Bound states of a tree with two attractive vertices and two leads

The wires are CF, GI of length 1; AB, BC, BD, DE, EG, FH of length 2. Half-infinite leads start at B and C. A continuous ψ has the energy ∫ψ′² + Σαψ(vertex)², with α = −1 at A; α = −1/2 at E; α = 0 at B, C and H; α = 1 at D and I; α = 2 at F and G. Count the levels λ = −κ² below the continuum, and bound them.

Bounds on λ and κ are rounded outwards (lower ones down, upper ones up), and for the supersolution κ coth κℓ is rounded down and κ/sinh κℓ up. Percentages come from the printed bounds, and are rounded up.

For given vertex values, named after the vertices, the least energy is approached with ψ linear on the wires and nearly constant on the leads:

−A²/2 + 3B²/2 + 3C²/2 + 2D² + E²/2 + 7F²/2 + 7G²/2 + H²/2 + 2I² − AB − BC − BD − 2CF − DE − EG − FH − 2GI
= −(1/2)(A + B)² + (1/2)(H − F)² + 3(F − C/3)² + (7/6)(C − 3B/7)² + (25/14)(B − 7D/25)² + (93/50)(D − 25E/93)² + (34/93)(E − 93G/68)² + (383/136)(G − 136I/383)² + (630/383)I².

With one negative square, there is exactly one negative level.

Cutting every wire at its midpoint lowers all levels, and forcing ψ = 0 at a vertex's neighbours raises the lowest. Either way, each attractive vertex is left at the centre of a star, whose κ solves one equation.

vertex | cut star | pinned star
A | κ[tanh(κ)] = 1, κ ≤ 1.2 | κ[coth(2κ)] = 1, κ ≥ 0.957
E | κ[2 tanh(κ)] = 1/2, κ ≤ 0.522 | unbound: Σ1/ℓ = 1 ≥ 1/2

So −1.44 ≤ λ₁ ≤ −0.915.

For given vertex values, the least energy plus κ²∫ψ² is a quadratic form. Its matrix Q has the diagonal α + κ×(leads) + Σκ coth κℓ and the off-diagonals −κ/sinh κℓ. At κ = 0.99, (κ coth κℓ, κ/sinh κℓ) is (1.307, 0.854) for ℓ = 1; (1.028, 0.279) for ℓ = 2. Rounded down and applied to (20, 2, 1, 1, 1, 1, 1, 1, 1), Q gives

A: 0.028×20 − 0.279×2 = 0.002
B: 4.074×2 − 0.279×(20 + 1 + 1) = 2.01
C: 3.325×1 − 0.279×2 − 0.854×1 = 1.913
D: 3.056×1 − 0.279×(2 + 1) = 2.219
E: 1.556×1 − 0.279×(1 + 1) = 0.998
F: 4.335×1 − 0.854×1 − 0.279×1 = 3.202
G: 4.335×1 − 0.279×1 − 0.854×1 = 3.202
H: 1.028×1 − 0.279×1 = 0.749
I: 2.307×1 − 0.854×1 = 1.453

Such a positive vector with no negative row (a supersolution) makes Q positive semidefinite, so λ₁ ≥ −0.9801. In general Q has one negative pivot for each level below −κ². Take the pivots from A to I.

At κ = 0.981 they are 0.021, 0.191, 2.89, 2.57, 1.51, 4.06, 4.27, 1.00, 2.13, and at 0.98 the negative one is C's −8.5, so −0.9624 ≤ λ₁ ≤ −0.9604.

Against that upper bound, κ² of the deepest cut star overstates the binding energy by at most 50%, and the supersolution, with κ set just above the numerical ground state's, overstates it by at most 2.1%.

With R the inverse of the zero-energy form's matrix, changing one α by −1/Rᵥᵥ makes that form singular, and a level passes through zero.

vertex | α | Rᵥᵥ | the count becomes
A | −1 | −62/45 | 0 for α ≥ −17/62 ≈ −0.274
B | 0 | 28/45 | 2 for α < −45/28 ≈ −1.61
C | 0 | 34/35 | 2 for α < −35/34 ≈ −1.03
D | 1 | 50/63 | 2 for α < −13/50 ≈ −0.260
E | −1/2 | 124/35 | 2 for α < −97/124 ≈ −0.782
F | 2 | 139/315 | 2 for α < −37/139 ≈ −0.266
G | 2 | 136/315 | 2 for α < −43/136 ≈ −0.316
H | 0 | 769/315 | 2 for α < −315/769 ≈ −0.410
I | 1 | 383/630 | 2 for α < −247/383 ≈ −0.645